Glauber dynamics of the Blume–Capel model on the diamond chain

Every site of the diamond chain (each hub site has 4 slanted bonds; each side site has 2 slanted bonds and 1 vertical bond) has a spin +, 0 or −. A configuration's weight has a factor 5/3 per slanted bond that is ++ or −− (its inverse if +−), 5/6 per vertical bond that is ++ or −− (its inverse if +−) and 1/2 per nonzero spin. At rate 1 each site is redrawn given the rest. Bound the generator's least nonzero decay rate Δ, for all large periodic systems whose length is a multiple of 6 cells.

All bounds and ranges are rounded outwards (lower limits down, upper ones up). The percentage width comes from the printed bounds.

Dobrushin's bound. A one-site difference between two coupled copies heals at rate 1. It spreads to a neighbour no faster than its influence, the total variation by which it changes that neighbour's law. So Δ ≥ 1 − Σ influence. Throughout, outside neighbours are treated as independent, even if shared or adjacent, which only adds cases. A site's law, as one neighbour (the partner) changes, with one row for each value of its odds, up to symmetry:
other neighbours | odds +:0:− without the partner | odds if the partner is +, 0, − | influence (decimals rounded up)
hub site, slanted bond:
slanted +0− | 1:2:1 | 25:30:9, 1:2:1, 9:30:25 | 1/4
slanted ++− | 25:30:9 | 625:450:81, 25:30:9, 1:2:1 | 84/289
slanted ++0 | 625:450:81 | 15625:6750:729, 625:450:81, 25:30:9 | 825/2888
slanted +++ | 15625:6750:729 | 390625:101250:6561, 15625:6750:729, 625:450:81 | 0.2431
side site, slanted bond:
slanted 0, vertical 0 | 1:2:1 | 25:30:9, 1:2:1, 9:30:25 | 1/4
slanted 0, vertical + | 25:60:36 | 625:900:324, 25:60:36, 1:4:4 | 0.2693
slanted +, vertical − | 4:4:1 | 100:60:9, 4:4:1, 36:60:25 | 0.2942
slanted +, vertical 0 | 25:30:9 | 625:450:81, 25:30:9, 1:2:1 | 84/289
slanted +, vertical + | 625:900:324 | 15625:13500:2916, 625:900:324, 25:60:36 | 0.2811
side site, vertical bond:
slanted +− | 1:2:1 | 25:60:36, 1:2:1, 36:60:25 | 1/11
slanted +0 | 25:30:9 | 625:900:324, 25:30:9, 4:4:1 | 0.1065
slanted ++ | 625:450:81 | 15625:13500:2916, 625:450:81, 100:60:9 | 0.1041
With the largest influences rounded up, weighting hub and side sites 4:3 multiplies each term by the neighbour's weight over the site's, and 1 − max(3·0.2942, (8/3)·84/289 + 1·0.1065) gives Δ ≥ 0.1174.

Pairs. Minus the generator is a sum H of projectors hₓ = 1 − (conditional average over site x), which commute unless adjacent, so H² ≥ H + Σ{h,h′} over bonds. Also {h,h′} ≥ −c(th + h′/t) for any t > 0, with c the two sites' maximal correlation given the rest. The largest distinct values:
bond | their odds without each other | joint weights | c²
slanted | 25:30:9, 25:60:36 | [[625,900,324], [450,1080,648], [81,324,324]] | 0.0589
slanted | 1:2:1, 625:900:324 | [[15625,13500,2916], [18750,27000,9720], [5625,13500,8100]] | 0.0609
slanted | 1:2:1, 25:60:36 | [[625,900,324], [750,1800,1080], [225,900,900]] | 0.0620
slanted | 1:2:1, 1:2:1 | [[25,30,9], [30,60,30], [9,30,25]] | 1/16
vertical | 25:30:9, 25:30:9 | [[625,900,324], [900,1080,324], [324,324,81]] | 0.00735
vertical | 25:30:9, 1:2:1 | [[625,1500,900], [900,1800,900], [324,540,225]] | 0.00775
vertical | 25:30:9, 9:30:25 | [[625,2500,2500], [900,3000,2500], [324,900,625]] | 0.00719
vertical | 1:2:1, 1:2:1 | [[25,60,36], [60,120,60], [36,60,25]] | 1/121
So c ≤ 1/4 on slanted bonds and 1/11 on vertical bonds. Then weighting hub and side sites 4:3 multiplies each term by the neighbour's weight over the site's, and 1 − max(3·1/4, (8/3)·1/4 + 1·1/11) gives Δ ≥ 8/33.

Clusters. A semidefinite program shares the products in H² among the bonds and the connected sets of k sites, so that each set's Σb{h,h′} + Σah is ≥ 0 for every boundary. Then Δ ≥ 1 − Σa, summed over the sets that contain a site.
k | shapes | boundary cases | Δ ≥ (each a constant) | Δ ≥ (each a depends on the neighbours) | unknowns in the latter | seconds
2 | 2 | 78 | 0.245 | 0.276 | 63 | 0.2
3 | 3 | 417 | 0.346 | 0.3717 | 222 | 12
Without the positive products of non-neighbours, k = 3 gives 0.371.

Upper bound. Δ ≤ ⟨H²⟩/⟨H⟩ for any test function. Take Σεₓuₓ, with u = 1, 0, −1 on +, 0, − and ε of one sign, of size 3:2 on hub and side sites. With dₓ = hₓuₓ, the ratio is 1 + 2Σ_bonds Re(ε*ε′)⟨dd′⟩/Σ_sites |ε|²⟨d²⟩. Each average lies between its extremes over all boundary conditions of a surrounding patch:
patch | ⟨d²⟩ hub | ⟨d²⟩ side | ⟨dd′⟩ slanted | ⟨dd′⟩ vertical | Δ ≤
6 sites (0.06 s) | 0.426 to 0.441 | 0.461 to 0.469 | −0.107 to −0.102 | 0.0388 to 0.0401 | 0.408
10 sites (0.1 s) | 0.434 to 0.436 | 0.4663 to 0.4668 | −0.1054 to −0.105 | 0.0397 to 0.03978 | 0.384
12 sites (0.7 s) | 0.4352 to 0.4355 | 0.4665 to 0.4667 | −0.10534 to −0.10527 | 0.03972 to 0.03975 | 0.3814
Per cell, the last is 1 + (−48·0.10527 + 8·0.03975)/(9·0.4355 + 8·0.4667). So 0.3717 ≤ Δ ≤ 0.3814, a width of 2.5% of the upper bound.